Certifying the spin gap of a truncated tetrahedron in the Hubbard model

The 12 sites have one orbital each, and the 18 bonds are 1–2–…–12, 1–3, 1–10, 2–7, 4–12, 5–12, 6–8 and 9–11. The Hamiltonian is H = −t Σ hᵢⱼ + U Σ nᵢ↑nᵢ↓, where hᵢⱼ = Σσ (c†ᵢσ cⱼσ + h.c.) hops along a bond. Here t = −1 and U = 4, so energies are in units of |t|.

For eight electrons in this finite lattice model, E(S) is the lowest energy with total spin S. Which spin lies lowest, and by how much?

Bounds are rounded outwards (lower ones down, upper ones up, after a tiny safety margin that can shift even round values). Gaps and ratios come from the rounded numbers.

The one-electron levels are −2 (three times), −1 (three times), 0 (twice), 2 (three times) and 3, so eight free electrons leave an open shell, with two in the three orbitals at −1. That level is spanned by |2⟩ − |4⟩ + |5⟩ − |7⟩ + |9⟩ − |10⟩, |2⟩ − |3⟩ + |5⟩ − |6⟩ + |9⟩ − |11⟩ and |1⟩ − |2⟩ − |5⟩ + |8⟩ − |9⟩ + |12⟩. The table has the first four of the five possible spins.

S | multiplets | free electrons | E(S) ≤ (Lanczos vector)
0 | 70,785 | −14.00 | −10.972
1 | 113,256 | −14.00 | −10.882
2 | 51,480 | −13.00 | −10.482
3 | 9,009 | −11.00 | −9.710

The trial states suggest Δ = E(1) − E(0) ≈ 0.090, but a positive lower bound on Δ needs a lower bound on E(1) above −10.972. We minimize ⟨H⟩ over moments for which ⟨A†B⟩ is a positive semidefinite matrix, and verify the dual solution in interval arithmetic. The sector enters as ⟨A†Z⟩ = 0 for Z = Σnᵢ − 8 and the total Sᶻ − S and S⁺, which annihilate a multiplet's top state. Moments are averaged over the 24 permutations of the sites that preserve H. Rung 0 draws A and B from 1, cᵢσ, nᵢ, nᵢ↑nᵢ↓, cᵢ↑cᵢ↓ and the spins Sᵢ, and each later rung adds a family, all together with adjoints, spin-rotated images and i ↔ j.

rung | added | moments | seconds | E(0) ≥ | E(1) ≥ | Δ ≥ | Δ ≤
0 | – | 33 and 56 | 0.1 | −14.001 | −14.001 | −3.029 | 3.119
1 | nᵢ↓cᵢ↑ on the 12 sites | 44 and 78 | 0.2 | −12.677 | −12.402 | −1.430 | 1.795
2 | Sᶻᵢcⱼ↑ + S⁻ᵢcⱼ↓ on the 18 bonds | 103 and 200 | 0.4 | −11.809 | −11.651 | −0.679 | 0.927
3 | Sᶻᵢcₖ↑ + S⁻ᵢcₖ↓ on the 24 pairs i, k two bonds apart | 251 and 522 | 2.0 | −11.587 | −11.499 | −0.527 | 0.705
4 | c†ⱼ↓cᵢ↑cᵢ↓ on the 18 bonds | 397 and 826 | 4.4 | −11.575 | −11.483 | −0.511 | 0.693
5 | c†c and cc on all 66 pairs (the D, Q and G conditions) | 613 and 1402 | 23 | −11.395 | −11.271 | −0.299 | 0.513
6 | nᵢcⱼ↑ on the 18 bonds | 788 and 1756 | 29 | −11.388 | −11.259 | −0.287 | 0.506

No rung proves Δ > 0: the last leaves 0.377 between the bounds on E(1), which is 4.2 times the expected gap. The differences of each rung's two lower bounds, 0.275, 0.158, 0.088, 0.092, 0.124 and 0.129 from rung 1 on, are only estimates. At rung 6, a rotation-invariant mixture with only ⟨S²⟩ ≥ 2 has 788 moments and gives E(1) ≥ −11.373, a loss of 0.114. Keeping Sᶻ = 1 but dropping the condition on S⁺ gives −11.264, a loss of 0.005.

Some uncertified moments at rung 6, beside the symmetry-averaged trial states', are:

moment | S = 0, optimum | S = 0, trial | S = 1, optimum | S = 1, trial
⟨Sᶻ₁⟩ | 0.000 | 0.000 | 0.083 | 0.083
⟨h₁₂⟩ | −0.591 | −0.590 | −0.589 | −0.587
⟨h₁,₁₀⟩ | −0.915 | −0.922 | −0.899 | −0.917
electrons per orbital at −2.000 | 1.752 | 1.798 | 1.734 | 1.788
electrons per orbital at −1.000 | 0.780 | 0.717 | 0.776 | 0.718
electrons per orbital at 0.000 | 0.141 | 0.151 | 0.172 | 0.166
electrons per orbital at 2.000 | 0.032 | 0.042 | 0.034 | 0.041

For other values of U the first rungs give these lower bounds on Δ.

U | E(0) ≤ | E(1) ≤ | difference | rung 1 | rung 2 | rung 3 | rung 4 | rung 5 | rung 6
−8 | −36.225 | −31.313 | 4.912 | 2.272 | 2.647 | 2.748 | 3.280 | 3.940 | 4.076
−2 | −17.777 | −17.067 | 0.710 | −0.219 | −0.008 | 0.030 | 0.135 | 0.538 | 0.556
1 | −12.902 | −12.885 | 0.017 | −0.347 | −0.176 | −0.128 | −0.121 | −0.015 | −0.012
2 | −12.070 | −12.021 | 0.049 | −0.775 | −0.388 | −0.281 | −0.272 | −0.075 | −0.071
8 | −9.962 | −9.894 | 0.068 | −2.076 | −0.931 | −0.768 | −0.739 | −0.590 | −0.562
16 | −9.370 | −9.351 | 0.019 | −2.428 | −1.007 | −0.875 | −0.814 | −0.709 | −0.670